Order of two Bloch levels at M in a tetragonal lattice with space group P4₂/nmc

A particle in the infinite continuum has H = −∇² + V, with

V = 0.2 C₁ − 0.1 C₂ + 0.05 C₃
C₁ = cos 2z
C₂ = sin x sin z − sin y sin z
C₃ = sin x sin 2z + sin y sin 2z

The coordinates are the phases bᵢ·r of the cell's reciprocal basis, so ∇² = ∂x² + ∂y² + 0.25∂z², with energies in units of ħ²b₁²/2m. Reciprocal vectors G = (h, j, l) have integer entries, and |G|² = h² + j² + 0.25l².

At Bloch vector k = (1/2, 1/2, 0), sector A is even under (x, y, z) → (−y + π, −x + π, z + π), and odd under (−x + π, y, z). Sector B is even under (−x + π, y, z) and (y + π, −x, −z + π). Bound their lowest levels, E_A and E_B, and Δ = E_B − E_A.

Bounds are rounded outwards (lower ones down, upper ones up). Percentages, and bounds on Δ for this V, come from the printed numbers.

Term by term V ≥ −(0.2×1 + 0.1×2 + 0.05×2) = −0.5, and subdividing the cell proves V ≥ v = −0.401.

Sector A has symmetrized waves of kinetic energy 0.5, 1.5, 1.5, …, of which nine are needed.

function | kinetic energy t | mean square
f₁ = sin(x/2 + y/2) − cos(x/2 − y/2) | 0.5 | 1
f₂ = sin(x/2 + y/2) sin 2z − cos(x/2 − y/2) sin 2z | 1.5 | 1/2
f₃ = sin(x/2 + y/2) cos 2z − cos(x/2 − y/2) cos 2z | 1.5 | 1/2
f₄ = [cos(3x/2 + y/2) + sin(3x/2 − y/2) − cos(x/2 + 3y/2) + sin(x/2 − 3y/2)] sin z | 2.75 | 1
f₅ = [cos(3x/2 + y/2) + sin(3x/2 − y/2) + cos(x/2 + 3y/2) − sin(x/2 − 3y/2)] sin 2z | 3.5 | 1
f₆ = sin(x/2 + y/2) sin 4z − cos(x/2 − y/2) sin 4z | 4.5 | 1/2
f₇ = sin(x/2 + y/2) cos 4z − cos(x/2 − y/2) cos 4z | 4.5 | 1/2
f₈ = [cos(3x/2 + y/2) + sin(3x/2 − y/2) − cos(x/2 + 3y/2) + sin(x/2 − 3y/2)] sin 3z | 4.75 | 1
f₉ = [cos(3x/2 + y/2) + sin(3x/2 − y/2) + cos(x/2 + 3y/2) − sin(x/2 − 3y/2)] sin 4z | 6.5 | 1

C₁f₁ = f₃
C₂f₁ = −(1/2) f₄
C₃f₁ = −f₂ − (1/2) f₅
Vf₁ = −0.05 f₂ + 0.2 f₃ + 0.05 f₄ − 0.025 f₅
C₁f₃ = (1/2) f₁ + (1/2) f₇
C₂f₃ = (1/4) f₄ − (1/4) f₈
C₃f₃ = −(1/2) f₆ − (1/4) f₉
Vf₃ = 0.1 f₁ − 0.025 f₄ − 0.025 f₆ + 0.1 f₇ + 0.025 f₈ − 0.0125 f₉

So f₁ has energy θ = 0.5, and squared couplings (after normalization) w₂ = 0.05²/2 = 0.00125, w₃ = 0.2²/2 = 0.02, w₄ = 0.05² = 0.0025 and w₅ = 0.025² = 0.000625. Orthogonal to f₁ and f₃, H ≥ t + v ≥ 1.5 − 0.401 = 1.099. So E = 0.4765 is a lower bound if the Schur complement of H − E on f₁ and f₃ is nonnegative. Each other function lowers that by at most the product of its couplings over t + v − E, which leaves [[a, b], [b, c]], with
a = 0.0235 − 0.00125/0.6225 − 0.0025/1.8725 − 0.000625/2.6225 ≥ 0.01991
c = 0.51175 − 0.000625/1.8725 − 0.0053125/3.6225 − 0.000625/3.8725 − (1/6400)/5.6225 ≥ 0.50976
|b| = |0.1 + 0.00125/1.8725| ≤ 0.10067
As a > 0 and ac ≥ b², E_A ≥ 0.4765. From above, f₁ + u f₃ has energy (0.5 + 0.2 u + 0.75 u²)/(1 + 0.5 u²), and u = −0.2 gives E_A ≤ 0.4804.

Sector B starts at t = 0.5, 0.75, 1.5, …, of which ten are needed.

function | t | mean square
g₁ = cos(x/2 + y/2) + sin(x/2 − y/2) | 0.5 | 1
g₂ = cos(x/2 + y/2) sin z + sin(x/2 − y/2) sin z | 0.75 | 1/2
g₃ = cos(x/2 + y/2) cos 2z + sin(x/2 − y/2) cos 2z | 1.5 | 1/2
g₄ = sin(3x/2 + y/2) − cos(3x/2 − y/2) − sin(x/2 + 3y/2) − cos(x/2 − 3y/2) | 2.5 | 2
g₅ = [sin(3x/2 + y/2) − cos(3x/2 − y/2) − sin(x/2 + 3y/2) − cos(x/2 − 3y/2)] sin z | 2.75 | 1
g₆ = [sin(3x/2 + y/2) − cos(3x/2 − y/2) + sin(x/2 + 3y/2) + cos(x/2 − 3y/2)] cos z | 2.75 | 1
g₇ = cos(x/2 + y/2) sin 3z + sin(x/2 − y/2) sin 3z | 2.75 | 1/2
g₈ = [sin(3x/2 + y/2) − cos(3x/2 − y/2) + sin(x/2 + 3y/2) + cos(x/2 − 3y/2)] sin 2z | 3.5 | 1
g₉ = [sin(3x/2 + y/2) − cos(3x/2 − y/2) − sin(x/2 + 3y/2) − cos(x/2 − 3y/2)] cos 2z | 3.5 | 1
g₁₀ = [sin(3x/2 + y/2) − cos(3x/2 − y/2) + sin(x/2 + 3y/2) + cos(x/2 − 3y/2)] cos 3z | 4.75 | 1

C₁g₁ = g₃
C₂g₁ = g₂ + (1/2) g₅
C₃g₁ = (1/2) g₈
Vg₁ = −0.1 g₂ + 0.2 g₃ − 0.05 g₅ + 0.025 g₈
C₁g₂ = −(1/2) g₂ + (1/2) g₇
C₂g₂ = (1/2) g₁ − (1/2) g₃ + (1/4) g₄ − (1/4) g₉
C₃g₂ = (1/4) g₆ − (1/4) g₁₀
Vg₂ = −0.05 g₁ − 0.1 g₂ + 0.05 g₃ − 0.025 g₄ + 0.0125 g₆ + 0.1 g₇ + 0.025 g₉ − 0.0125 g₁₀

Here θ = 0.5, and w₂ = 0.1²/2 = 0.005, w₃ = 0.2²/2 = 0.02, w₅ = 0.05² = 0.0025 and w₈ = 0.025² = 0.000625. Keeping g₁ and g₂, with E = 0.435 below 1.5 − 0.401:
a = 0.065 − 0.02/0.664 − 0.0025/1.914 − 0.000625/2.664 ≥ 0.0333
c = 0.1075 − 0.00125/0.664 − 0.00125/1.664 − (33/6400)/1.914 − 0.000625/2.664 − (1/6400)/3.914 ≥ 0.1018
|b| = |−0.05 − 0.005/0.664| ≤ 0.0576
As a > 0 and ac ≥ b², E_B ≥ 0.435. From above, g₁ + u g₂ has energy (0.5 − 0.1 u + 0.325 u²)/(1 + 0.5 u²), and u = 0.56 gives E_B ≤ 0.472.

So far −0.0454 ≤ Δ ≤ −0.0045, which already puts B lower. Now let P project on a sector's n functions of least kinetic energy, listed above or not. Ritz's upper bound ignores the rest. Schur's lower bound keeps the couplings to them, but lowers V to −0.401 among them. Aronszajn's lowers W = V + 0.401 ≥ 0 to WP(PWP)⁻¹PW, and also bounds the second level, which Temple's inequality needs.

sector | n | Ritz (upper) | Schur | Aronszajn | Temple | (upper − best lower)/splitting | time
A | 1 | 0.500 | 0.464 | 0.467 | 0.459 | 112% | 5 ms
A | 3 | 0.4792 | 0.4773 | 0.4773 | 0.4754 | 6.4% | 5 ms
A | 8 | 0.477620 | 0.477544 | 0.477545 | 0.477342 | 0.25% | 5 ms
A | 18 | 0.47755122 | 0.47755102 | 0.47755102 | 0.47754991 | 0.00068% | 5 ms
B | 1 | 0.50 | 0.31 | 0.33 | no bound | 575% | 4 ms
B | 3 | 0.4506 | 0.4475 | 0.4476 | 0.4241 | 10% | 5 ms
B | 7 | 0.44831 | 0.44792 | 0.44793 | 0.44334 | 1.3% | 5 ms
B | 18 | 0.4479744 | 0.4479733 | 0.4479733 | 0.4479462 | 0.0037% | 6 ms
B | 40 | 0.44797339 | 0.44797338 | 0.44797338 | 0.44797329 | 3.4×10⁻⁵% | 7 ms

Hence −0.02957784 ≤ Δ ≤ −0.02957763, and B is lower. Among all the levels at this k (uncertified), E_A is shared by bands 3 and 4 and E_B is shared by bands 1 and 2.

First-order perturbation theory gives Δ = 0, missing the splitting. Second order gives 0.5 − 0.02125/1 − 0.0025/2.25 − 0.000625/3 ≈ 0.47743 for A, which is provably too low, by about 0.41% of |Δ|. For B it gives 0.5 − 0.005/0.25 − 0.02/1 − 0.0025/2.25 − 0.000625/3 ≈ 0.45868, which is provably too high, by about 36% of |Δ|.

With λV in place of V, the two unrounded second-order sums predict Δ ≈ −0.01875 λ².

λ | predicted | certified Δ
−1 | −0.0188 | [−0.00964, −0.00963]
0.25 | −0.00117 | [−0.00137, −0.00136]
0.5 | −0.00469 | [−0.00625, −0.00624]
1 | −0.0188 | [−0.0296, −0.0295]
2 | −0.0750 | [−0.117, −0.116]
4 | −0.300 | [−0.317, −0.316]